The head of the 3 ← 0 band of ²⁰⁹Bi³¹P

For the ¹Σ⁺ state of ²⁰⁹Bi³¹P, let ρ = r/(2.318 Å) > 0 be the scaled bond length and z = 1 − 1/ρ. At rotational quantum number J, in cm⁻¹,

H_J = 0.1163(−d²/dρ² + J(J + 1)/ρ²) + V, V = 420400z² − 552000z³ − 1052000z⁴ + 1136000z⁵ + 42000000z⁶.

The constant B = 0.1163 belongs to the reduced mass 26.976 u. V was fitted to CCSD(T)/def2-TZVPP energies from 2.06 to 2.60 Å (rms error 3 cm⁻¹ about its unrounded minimum) and made to keep a single well outside that range; the rounded numbers define H_J.

Its eigenvalues are E(v, J), v = 0, 1, …. The R branch has lines R(J) = E(3, J + 1) − E(0, J). Find a J at which they stop rising and turn back, and prove it. All claims are about this model, not about experiment.

Bounds, including derived ones, are rounded outwards (lower ones down, upper ones up). Widths come from the rounded bounds, not all of which are printed.

An uncertified grid solution has rotational constants B₀ = 0.116087 and B₃ = 0.114799. With m = J + 1 the lines are then near 1307.91 + 0.230886m − 0.001288m², highest at J ≈ 88.6. The centrifugal term −4Dm³, with D = 0.1163²/420400 = 3.22×10⁻⁸, moves this to 87.46, and the grid's own lines peak at J = 87. A proof needs opposite signs for

R(87) − R(86) = E(3, 88) − E(3, 87) − E(0, 87) + E(0, 86),
R(88) − R(87) = E(3, 89) − E(3, 88) − E(0, 88) + E(0, 87).

Upper bounds alone decide neither. Sharp lower bounds up to v = 3 need a rough one on v = 4. Sturm's theorem gives V ≥ 343000(z − 0.0015)² − 6 on z < 1. This Kratzer potential has the exact levels 343000·0.9985²·(1 − g/n²) − 6, with g = 343000/0.1163 = 2949269.13 and n = v + ½ + √(g + (J + ½)²). Hence E(4, 86) ≥ 2637.7 (n = 1724.020684), E(4, 87) ≥ 2657.6 (n = 1724.071278), E(4, 88) ≥ 2677.8 (n = 1724.122453) and E(4, 89) ≥ 2698.1 (n = 1724.174208).

At J = 88, the 4 functions ρ^(1872 + k) exp(−1860ρ), k = 0, 1, 2, 3, have Ritz values θ = 1127.8515, 1563.6527, 1996.3727, 2426.1616, rounded up. The residuals (H − θᵢ)φᵢ of the Ritz vectors have the Gram matrix

G ≈ [2.16613, −17.5796, 1.50272, 1.99011; −17.5796, 145.907, −42.8093, 11.0299; 1.50272, −42.8093, 353.517, −86.0617; 1.99011, 11.0299, −86.0617, 687.526].

The distances to 2677.8 are d = 1549.95, 1114.15, 681.427, 251.638. Lehmann's lower bounds are the eigenvalues of the matrix form of Temple's formula,

θᵢδᵢⱼ − Gᵢⱼ/√(dᵢdⱼ) ≈ [1127.8500, 0.0134, −0.0015, −0.0032; 0.0134, 1563.5217, 0.0491, −0.0208; −0.0015, 0.0491, 1995.8538, 0.2078; −0.0032, −0.0208, 0.2078, 2423.4294],

namely E(0, 88) ≥ 1127.8500, E(1, 88) ≥ 1563.5216, E(2, 88) ≥ 1995.8537 and E(3, 88) ≥ 2423.4294.

The table's first two rows take their upper bounds from ρ^1872 to ρ^1875, times exp(−1860ρ), and each later row adds one power at either end. Widths of enclosures are relative to 2B = 0.2326, the spacing of lines near the band's origin. Bounds that are not printed are kept to 7 decimals. Lehmann's times leave out optimizing the Kratzer potential and the exponents.

lower bounds | width of E(0, 88) | width of E(3, 88) | R(87) − R(86) | R(88) − R(87) | time
Kratzer | 12800% | 61200% | [−172, 173] | [−172, 173] | 200 ms
Lehmann, 4 functions | 0.64% | 1170% | [−2.8, 2.8] | [−2.8, 2.8] | 20 ms
Lehmann, 6 functions | 0.0040% | 1140% | [−2.7, 2.7] | [−2.7, 2.7] | 30 ms
Lehmann, 8 functions | 4.3×10⁻⁵% | 1.4% | [−0.0026, 0.0042] | [−0.0053, 0.0015] | 30 ms
Lehmann, 10 functions | 4.3×10⁻⁵% | 0.067% | [0.00062, 0.00094] | [−0.00209, −0.00176] | 40 ms
Lehmann, 12 functions | 4.3×10⁻⁵% | 0.00043% | [0.0007811, 0.0007833] | [−0.0019235, −0.0019212] | 50 ms

Both signs are first decided with 10 functions. The last row gives

J | E(0, J) | E(3, J + 1) | R(J)
86 | [1087.3929274, 1087.3929275] | [2405.5170156, 2405.5170166] | [1318.1240881, 1318.1240892]
87 | [1107.5069478, 1107.5069479] | [2425.6318182, 2425.6318192] | [1318.1248703, 1318.1248714]
88 | [1127.8501694, 1127.8501695] | [2445.9731174, 2445.9731185] | [1318.1229479, 1318.1229491]

So the R branch of ²⁰⁹Bi³¹P turns back at J = 87, about 10.2 cm⁻¹ above the band's origin. The rigid estimate 88.6 is 2 lines too late, and the corrected one, 87.46, names the right line.

Gaps and ratios use the printed bounds unless stated. Intermediate decimals and uncertified values are each rounded from full precision, but the formula for the lines and both estimates of J use the printed constants.